Testing 16 moments of four fermion modes

The c are fermion operators, and n = c†c. Does any state have these means?
  (a) ⟨n₁⟩ = 0.32, ⟨n₂⟩ = 0.2, ⟨n₃⟩ = 0.5, ⟨n₄⟩ = 0.78, ⟨n₁n₃⟩ = 0.06, ⟨n₂n₃⟩ = 0, ⟨n₃n₄⟩ = 0.44, ⟨c†₁c₂⟩ = 0, ⟨c†₁c₃⟩ = −0.1, ⟨c†₁c₄⟩ = −0.34, ⟨c†₂c₃⟩ = 0.1, ⟨c†₂c₄⟩ = 0.2, ⟨c†₃c₄⟩ = 0.2, ⟨n₃c†₁c₂⟩ = 0.1, ⟨n₃c†₁c₄⟩ = −0.22, ⟨n₃c†₂c₄⟩ = 0.4
  (b) ⟨n₁⟩ = 0.8, ⟨n₂⟩ = 0.1, ⟨n₃⟩ = 0.5, ⟨n₄⟩ = 0.6, ⟨n₁n₃⟩ = 0.4, ⟨n₂n₃⟩ = 0, ⟨n₃n₄⟩ = 0.1, ⟨c†₁c₂⟩ = 0.2, ⟨c†₁c₃⟩ = −0.2, ⟨c†₁c₄⟩ = −0.2, ⟨c†₂c₃⟩ = −0.1, ⟨c†₂c₄⟩ = 0, ⟨c†₃c₄⟩ = −0.4, ⟨n₃c†₁c₂⟩ = 0, ⟨n₃c†₁c₄⟩ = −0.2, ⟨n₃c†₂c₄⟩ = 0.2
  (c) ⟨n₁⟩ = 0.85, ⟨n₂⟩ = 0.55, ⟨n₃⟩ = 0.3, ⟨n₄⟩ = 0.3, ⟨n₁n₃⟩ = 0.2, ⟨n₂n₃⟩ = 0.05, ⟨n₃n₄⟩ = 0.05, ⟨c†₁c₂⟩ = 0, ⟨c†₁c₃⟩ = −0.25, ⟨c†₁c₄⟩ = −0.25, ⟨c†₂c₃⟩ = 0.35, ⟨c†₂c₄⟩ = −0.35, ⟨c†₃c₄⟩ = −0.15, ⟨n₃c†₁c₂⟩ = 0.1, ⟨n₃c†₁c₄⟩ = −0.1, ⟨n₃c†₂c₄⟩ = −0.05
  (d) ⟨n₁⟩ = 0.34, ⟨n₂⟩ = 0.24, ⟨n₃⟩ = 0.66, ⟨n₄⟩ = 0.66, ⟨n₁n₃⟩ = 0.12, ⟨n₂n₃⟩ = 0.02, ⟨n₃n₄⟩ = 0.22, ⟨c†₁c₂⟩ = 0.1, ⟨c†₁c₃⟩ = 0.08, ⟨c†₁c₄⟩ = −0.32, ⟨c†₂c₃⟩ = 0.22, ⟨c†₂c₄⟩ = −0.02, ⟨c†₃c₄⟩ = −0.1, ⟨n₃c†₁c₂⟩ = −0.08, ⟨n₃c†₁c₄⟩ = −0.32, ⟨n₃c†₂c₄⟩ = 0.18

(a) For A = x₁·c†₃c₁ + x₂·c†₃c₂ + x₃·n₃ + x₄·c†₃c₄ with real x, every state has ⟨A†A⟩ = xᵀMx ≥ 0 (the G condition). Here Mᵢⱼ is the real part of ⟨Oᵢ†Oⱼ⟩, for the operators O in A. The given means are real, so the adjoint of each operator has the same mean:
  M₁₁ = ⟨n₁⟩ − ⟨n₁n₃⟩; M₁₂ = ⟨c†₁c₂⟩ − ⟨n₃c†₁c₂⟩; M₁₃ = ⟨c†₁c₃⟩; M₁₄ = ⟨c†₁c₄⟩ − ⟨n₃c†₁c₄⟩
  M₂₂ = ⟨n₂⟩ − ⟨n₂n₃⟩; M₂₃ = ⟨c†₂c₃⟩; M₂₄ = ⟨c†₂c₄⟩ − ⟨n₃c†₂c₄⟩
  M₃₃ = ⟨n₃⟩; M₃₄ = ⟨c†₃c₄⟩
  M₄₄ = ⟨n₄⟩ − ⟨n₃n₄⟩
With the given numbers, M = [[0.26, −0.1, −0.1, −0.12], [−0.1, 0.2, 0.1, −0.2], [−0.1, 0.1, 0.5, 0.2], [−0.12, −0.2, 0.2, 0.34]]. No principal 2 × 2 minor is negative. Completing squares,
  50xᵀMx = (5/2)(−x₁ + 2x₂ + x₃ − 2x₄)² + (1/7)(−11x₁ + 15x₃ + 7x₄)² − (5/266)(19x₁ − 59x₃)² + (1060/19)x₃².

The squared forms are independent, so a negative coefficient makes xᵀMx negative for some x, and no state has these means. For example, A = c†₃c₁ + c†₃c₂ + c†₃c₄ demands ⟨n₁⟩ + ⟨n₂⟩ + ⟨n₄⟩ + 2⟨c†₁c₂⟩ + 2⟨c†₁c₄⟩ + 2⟨c†₂c₄⟩ − ⟨n₁n₃⟩ − ⟨n₂n₃⟩ − ⟨n₃n₄⟩ − 2⟨n₃c†₁c₂⟩ − 2⟨n₃c†₁c₄⟩ − 2⟨n₃c†₂c₄⟩ ≥ 0, but 0.32 + 0.2 + 0.78 + 2·(−0.34) + 2·0.2 − 0.06 − 0.44 − 2·0.1 − 2·(−0.22) − 2·0.4 = −0.04.

(b) With the given numbers, M = [[0.4, 0.2, −0.2, 0], [0.2, 0.1, −0.1, −0.2], [−0.2, −0.1, 0.5, −0.4], [0, −0.2, −0.4, 0.5]]. Completing squares,
  10xᵀMx = (2x₁ + x₂ − x₃)² + 4(x₃ − x₄)² + (−2x₂ + x₄)² − 4x₂².

No state has these means: A = n₃ + c†₃c₂ + c†₃c₄ demands ⟨n₂⟩ + ⟨n₃⟩ + ⟨n₄⟩ + 2⟨c†₂c₃⟩ + 2⟨c†₂c₄⟩ + 2⟨c†₃c₄⟩ − ⟨n₂n₃⟩ − ⟨n₃n₄⟩ − 2⟨n₃c†₂c₄⟩ ≥ 0, but 0.1 + 0.5 + 0.6 + 2·(−0.1) + 2·(−0.4) − 0.1 − 2·0.2 = −0.3.

(c) With the given numbers, M = [[0.65, −0.1, −0.25, −0.15], [−0.1, 0.5, 0.35, −0.3], [−0.25, 0.35, 0.3, −0.15], [−0.15, −0.3, −0.15, 0.25]]. Completing squares,
  20xᵀMx = (1/5)(−3x₁ − 6x₂ − 3x₃ + 5x₄)² + (1/70)(−28x₁ + 14x₂ + 17x₃)² + (1/14)x₃².

No square has a negative coefficient, which proves nothing by itself. But the means are those of 3|1100⟩ + 2|1010⟩ − 2|1001⟩ + |0110⟩ + |0101⟩ + |0011⟩ (created in the order of the modes), of squared norm 20.

(d) With the given numbers, M = [[0.22, 0.18, 0.08, 0], [0.18, 0.22, 0.22, −0.2], [0.08, 0.22, 0.66, −0.1], [0, −0.2, −0.1, 0.44]]. Completing squares,
  50xᵀMx = (1/11)(11x₁ + 9x₂ + 4x₃)² + (5/88)(8x₂ + 17x₃ − 22x₄)² + (1/968)(121x₃ + 130x₄)² − (2778/121)x₄².

No state has these means: A = 2c†₃c₁ − 2c†₃c₂ − c†₃c₄ demands 4⟨n₁⟩ + 4⟨n₂⟩ + ⟨n₄⟩ − 8⟨c†₁c₂⟩ − 4⟨c†₁c₄⟩ + 4⟨c†₂c₄⟩ − 4⟨n₁n₃⟩ − 4⟨n₂n₃⟩ − ⟨n₃n₄⟩ + 8⟨n₃c†₁c₂⟩ + 4⟨n₃c†₁c₄⟩ − 4⟨n₃c†₂c₄⟩ ≥ 0, but 4·0.34 + 4·0.24 + 0.66 − 8·0.1 − 4·(−0.32) + 4·(−0.02) − 4·0.12 − 4·0.02 − 0.22 + 8·(−0.08) + 4·(−0.32) − 4·0.18 = −0.04.